Free energy of a lattice gas with plaquette interactions

Each site of the infinite square lattice is empty (0) or occupied (1). Every 2×2 block has Boltzmann weight 1 with no particle; 2 with one particle, just an adjacent pair or four particles; and is otherwise forbidden. Bound κ = lim Z^(1/N), where Z sums these weights on a rectangle of N sites with free boundaries. The free energy per site is −kT ln κ.

Bounds are rounded outwards (lower ones down, upper ones up), and the gaps between them come from the printed numbers.

Let λₙ and μₙ be the growth factors of Z per row on an open strip and on a cylinder, with rows of n sites. Building Z column by column instead uses a matrix S that is symmetric, because the weights are mirror symmetric. Rayleigh's principle for S, with half of a strip as trial vector, gives κ^(n−m) ≥ λₙ/λₘ for odd m < n, and tr Sⁿ gives κⁿ ≤ μₙ for even n (Calkin–Wilf).

Each growth factor is the top eigenvalue of a transfer matrix T. Rows equivalent under spatial symmetry form one class. Entry (i, j) sums the weights of all rows of class j that can follow one of class i. Rows that are forbidden, or that nothing can follow, are left out.

Strip of 1, on 0, 1: T = [1 1; 1 1], so λ₁ = 2.
Strip of 2, on 00, 01, 11: T = [1 4 2; 2 2 0; 2 0 2], so λ₂ = 5.
Cylinder of 2, joined both ways round, on 00, 01, 11: T = [1 8 4; 4 4 0; 4 0 4] has the characteristic factor x² − 5x − 44, so μ₂ = (5 + √201)/2 ≈ 9.5887.
Strip of 3, on 000, 001, 010, 011, 101, 111: T = [1 4 4 8 4 4; 2 6 0 0 4 0; 4 0 4 0 0 0; 4 0 0 4 0 0; 4 8 0 0 4 0; 4 0 0 0 0 4] maps (33, 24, 13, 13, 32, 13) to (465, 338, 184, 184, 452, 184), so 338/24 ≤ λ₃ ≤ 184/13. Numerically, λ₃ ≈ 14.108.
Cylinder of 3, on 000, 001, 011, 111: T = [1 12 24 8; 4 4 0 0; 8 0 8 0; 8 0 0 8] has the characteristic factor x³ − 13x² − 260x + 1376, so μ₃ ≈ 21.981.
Strip of 4, on 0000, 0001, 0010, 0011, 0101, 0110, 0111, 1001, 1011, 1111: T = [1 4 8 8 16 8 16 4 16 8; 2 6 8 8 8 0 0 4 8 0; 4 8 4 0 8 0 0 0 0 0; 4 8 0 4 0 0 0 0 8 0; 8 8 8 0 8 0 0 0 0 0; 8 0 0 0 0 8 0 0 0 0; 8 0 0 0 0 0 8 0 0 0; 4 8 0 0 0 0 0 4 0 0; 8 8 0 8 0 0 0 0 8 0; 8 0 0 0 0 0 0 0 0 8] maps (22, 13, 9, 9, 12, 6, 6, 6, 12, 6) to (818, 482, 324, 324, 448, 224, 224, 216, 448, 224), so 324/9 ≤ λ₄ ≤ 224/6. Numerically, λ₄ ≈ 37.004.
Cylinder of 4, on 0000, 0001, 0011, 0101, 0111, 1111: T = [1 16 32 32 64 16; 4 20 0 16 0 0; 8 0 8 0 0 0; 16 32 0 16 0 0; 16 0 0 0 16 0; 16 0 0 0 0 16] maps (52, 18, 8, 32, 19, 19) to (3140, 1080, 480, 1920, 1136, 1136), so 1136/19 ≤ μ₄ ≤ 3140/52. Numerically, μ₄ ≈ 60.082.

Each eigenvalue lies between a Rayleigh quotient and the largest ratio (Tv)ᵢ/vᵢ of a positive vector (Collatz–Wielandt), and what follows uses those enclosures unrounded, or the exact values. The table skips some odd n, takes the best m, and gives the least gap so far in ln κ over the estimated entropy, Δ ≈ 0.36 per site.
n | m | κ ≥ | κ ≤ | gap/Δ | time
2 | 1 | 2.5000 | 3.0966 | 59% | <0.01 s
3 | 1 | 2.6559 | – | 43% | <0.01 s
4 | 1 | 2.6448 | 2.7842 | 13% | <0.01 s
5 | 3 | 2.6955 | – | 9.0% | <0.01 s
6 | 3 | 2.6832 | 2.7290 | 3.4% | <0.01 s
8 | 3 | 2.6938 | 2.7140 | 1.9% | <0.01 s
10 | 5 | 2.6987 | 2.7089 | 1.0% | 0.01 s
12 | 7 | 2.7016 | 2.7070 | 0.55% | 0.03 s
14 | 9 | 2.7032 | 2.7061 | 0.30% | 0.2 s
15 | 13 | 2.70473 | – | 0.14% | 0.1 s
16 | 11 | 2.70413 | 2.70571 | 0.10% | 0.7 s

Parity matters here: λ₃/λ₂ = 2.822 exceeds κ. The trial vector may also weight the states 0, 1 along each side of the strip: (7, 3) lifts √(λ₃/λ₁) from 2.6559 to 2.6600, and (3, 2) lifts √(λ₅/λ₃) from 2.6955 to 2.7031.

Altogether 2.70473 ≤ κ ≤ 2.70571, so 0.99500 ≤ ln κ ≤ 0.99537. With all weights raised to the powers 1 ∓ 0.05, μ₁₆ gives κ ≤ 2.62091 and κ ≤ 2.79378. As ln κ is convex in that power, chords to κ ≥ 2.70473 bound its slope, the mean log weight per site: 0.629 ≤ ⟨ln w⟩ ≤ 0.648. So the entropy has 0.347 ≤ ln κ − ⟨ln w⟩ ≤ 0.367.